Two-sided Dirac bounds for a quark with scalar confinement

In the continuum in three dimensions (ħ = c = 1, unit mass), the radial Dirac equations are G′ + κG/r = (1 + S + E − V)F and F′ − κF/r = (1 + S − E + V)G, with V = −0.3/r and S = 0.4r^(3/2). The less singular solution is taken at r = 0. Bound the lowest level above −1 for κ = −3, κ = 2 and κ = −4. Errors are relative to E.

Bounds are rounded outwards (lower ones down, upper ones up). Errors come from the printed numbers.

Eliminating F shows that Q = ∫[(G′ + κG/r)²/(1 + S + E − V) + (1 + S − E + V)G²] dr vanishes on an eigenfunction. Its denominator is positive for E > −1, as V ≤ S. Completing the square with any guess y(r) for −F/G gives Q ≥ ∫(1 + y²)(L − E)G² dr, where L = V + ((1 + S)(1 − y²) + y′ − 2κy/r)/(1 + y²). So E ≥ inf L. Since Q falls as E rises, any G with Q < 0 at a trial energy puts a level below it (Talman's minimax). Averages are taken in G². From a simple start, and with coefficients from convex optimization, each step adds the term that does best and can be rounded and proved in interval arithmetic, with near ties going to the shorter formula. A few of the others, picked by rank, are compared with it, using unrounded and uncertified optima. The tables give L at a few radii, the lower bound's error, and the time to round and prove it. Errors are measured from the middle of a validated node count's interval.

Take κ = −3.
1. With y = 0.4, L = V + (0.84(1 + S) + 2.4/r)/1.16 ≥ 2.4, tightest at r ≈ 1.8.
2. Adding r/(25 + r²) removes 96% of the error. That gain would be 96% as large with r/√(25 + r²) and 30% with r/(0.5 + r). With y = 0.058 + 5.1r/(25 + r²), y′ + 6y/r = 0.348/r + 25.5(35 + r²)/(25 + r²)² and L ≥ 2.5301, tightest at r ≈ 2.0.
3. Adding e^(−0.2r) removes 83% of the error. That gain would be 87% as large with r/√(25 + r²) and 24% with r/(0.2 + r). With y = 0.64 + 2.32r/(25 + r²) − 0.57787e^(−0.2r), y′ + 6y/r = 3.84/r + 11.6(35 + r²)/(25 + r²)² + 0.115574(r − 30)e^(−0.2r)/r and L ≥ 2.53418, tightest at r ≈ 1.3 and 2.4.
4. Adding r/√(4 + r²) removes 98% of the error. That gain would be 99% as large with r/(4 + r²) and 44% with r/(0.04 + r²). With y = 0.788 + 0.944r/(25 + r²) − 0.73689e^(−0.2r) + 0.0755546r/√(4 + r²), y′ + 6y/r = 4.728/r + 4.72(35 + r²)/(25 + r²)² + 0.147378(r − 30)e^(−0.2r)/r + 0.1511092(14 + 3r²)/(4 + r²)^(3/2) and L ≥ 2.534982, tightest at r ≈ 1.1, 2.0 and 2.9.
A node count gives 2.5349989 < E < 2.5349991.
step | L(0.8) | L(1.3) | L(1.8) | L(2.3) | L(3) | error | time
1 | 3.14 | 2.51 | 2.41 | 2.50 | 2.82 | 5.3% | 10 ms
2 | 2.5310 | 2.5341 | 2.5310 | 2.5330 | 2.5792 | 0.19% | 0.1 s
3 | 2.54200 | 2.53419 | 2.53482 | 2.53423 | 2.53808 | 0.032% | 0.1 s
4 | 2.535197 | 2.534992 | 2.534984 | 2.534986 | 2.534983 | 0.00067% | 0.4 s
G = r³ e^(−1.9r) has ⟨V + S⟩ ≈ 0.86256 and ⟨1.9²/(3.614 + S − V)⟩ ≈ 0.75130, whose sum is below 1.614, so E ≤ 2.614 (3.1%). G = r³ e^(−0.501r²) has ⟨V + S⟩ ≈ 0.8149822 and ⟨(1.002r)²/(3.5352 + S − V)⟩ ≈ 0.7202172, whose sum is below 1.5352, so E ≤ 2.5352 (0.0079%). The Schrödinger equation gives about 3.367, rest mass included, which these bounds exclude even without the node count.

Take κ = 2.
1. With y = −0.4, L = V + (0.84(1 + S) + 1.6/r)/1.16 ≥ 1.97, tightest at r ≈ 1.4.
2. Adding 1/(0.5 + r) removes 96% of the error. That gain would be 99% as large with e^(−r). With y = 1 − 2.78/(0.5 + r), y′ − 4y/r = −4/r + 11.12(2 + 5r)/(r(1 + 2r)²) and L ≥ 2.581, tightest at r ≈ 1.6.
3. Adding r/√(0.04 + r²) removes 66% of the error. That gain would be 98% as large with r/(0.0025 + r²). With y = −2.7 − 2.73/(0.5 + r) + 3.7r/√(0.04 + r²), y′ − 4y/r = 10.8/r + 10.92(2 + 5r)/(r(1 + 2r)²) − 18.5(3 + 100r²)/(1 + 25r²)^(3/2) and L ≥ 2.5974, tightest at r ≈ 1.9.
A node count gives 2.605702 < E < 2.605703.
step | L(0.6) | L(1.1) | L(1.7) | L(2.3) | L(3) | error | time
1 | 2.66 | 2.04 | 2.00 | 2.20 | 2.59 | 24% | 10 ms
2 | 2.770 | 2.599 | 2.582 | 2.607 | 2.683 | 0.95% | 50 ms
3 | 2.6249 | 2.6023 | 2.5996 | 2.6051 | 2.6623 | 0.32% | 0.2 s
G = r³ e^(−1.9r) has ⟨V + S⟩ ≈ 0.86256 and ⟨(5/r − 1.9)²/(3.674 + S − V)⟩ ≈ 0.81113, whose sum is below 1.674, so E ≤ 2.674 (2.6%). G = r³ e^(−0.501r²) has ⟨V + S⟩ ≈ 0.8149822 and ⟨(5/r − 1.002r)²/(3.60647 + S − V)⟩ ≈ 0.7914860, whose sum is below 1.60647, so E ≤ 2.60647 (0.029%).

Take κ = −4.
1. With y = 0.4, L = V + (0.84(1 + S) + 3.2/r)/1.16 ≥ 2.77, tightest at r ≈ 2.0.
2. Adding r/√(25 + r²) removes 96% of the error. That gain would be 99% as large with r e^(−0.1r). With y = 0.09 + 0.801r/√(25 + r²), y′ + 8y/r = 0.72/r + 0.801(225 + 8r²)/(25 + r²)^(3/2) and L ≥ 2.8836, tightest at r ≈ 1.9.
3. Adding r/(4 + r²) removes 97% of the error. That gain would be 99% as large with r e^(−2r). With y = 0.0399 + 0.8312r/√(25 + r²) + 0.1499r/(4 + r²), y′ + 8y/r = 0.3192/r + 0.8312(225 + 8r²)/(25 + r²)^(3/2) + 0.1499(36 + 7r²)/(4 + r²)² and L ≥ 2.88817, tightest at r ≈ 1.9.
A node count gives 2.8883021 < E < 2.8883022.
step | L(1) | L(1.6) | L(2.1) | L(2.6) | L(3) | error | time
1 | 3.47 | 2.85 | 2.78 | 2.88 | 3.05 | 4.1% | 9 ms
2 | 2.9442 | 2.8859 | 2.8846 | 2.8879 | 2.8888 | 0.16% | 90 ms
3 | 2.88897 | 2.88830 | 2.88822 | 2.88831 | 2.88820 | 0.0046% | 0.2 s
G = r⁴ e^(−2.2r) has ⟨V + S⟩ ≈ 1.05314 and ⟨2.2²/(3.967 + S − V)⟩ ≈ 0.91364, whose sum is below 1.967, so E ≤ 2.967 (2.7%). G = r⁴ e^(−0.502r²) has ⟨V + S⟩ ≈ 1.05220319 and ⟨(1.004r)²/(3.88838 + S − V)⟩ ≈ 0.83616867, whose sum is below 1.88838, so E ≤ 2.88838 (0.0027%).

Without the node counts, the best bounds above put E(2) − E(−3) between 0.0622 and 0.0715, which fixes the sign of this spin–orbit splitting, and E(−4) − E(2) between 0.2817 and 0.2910.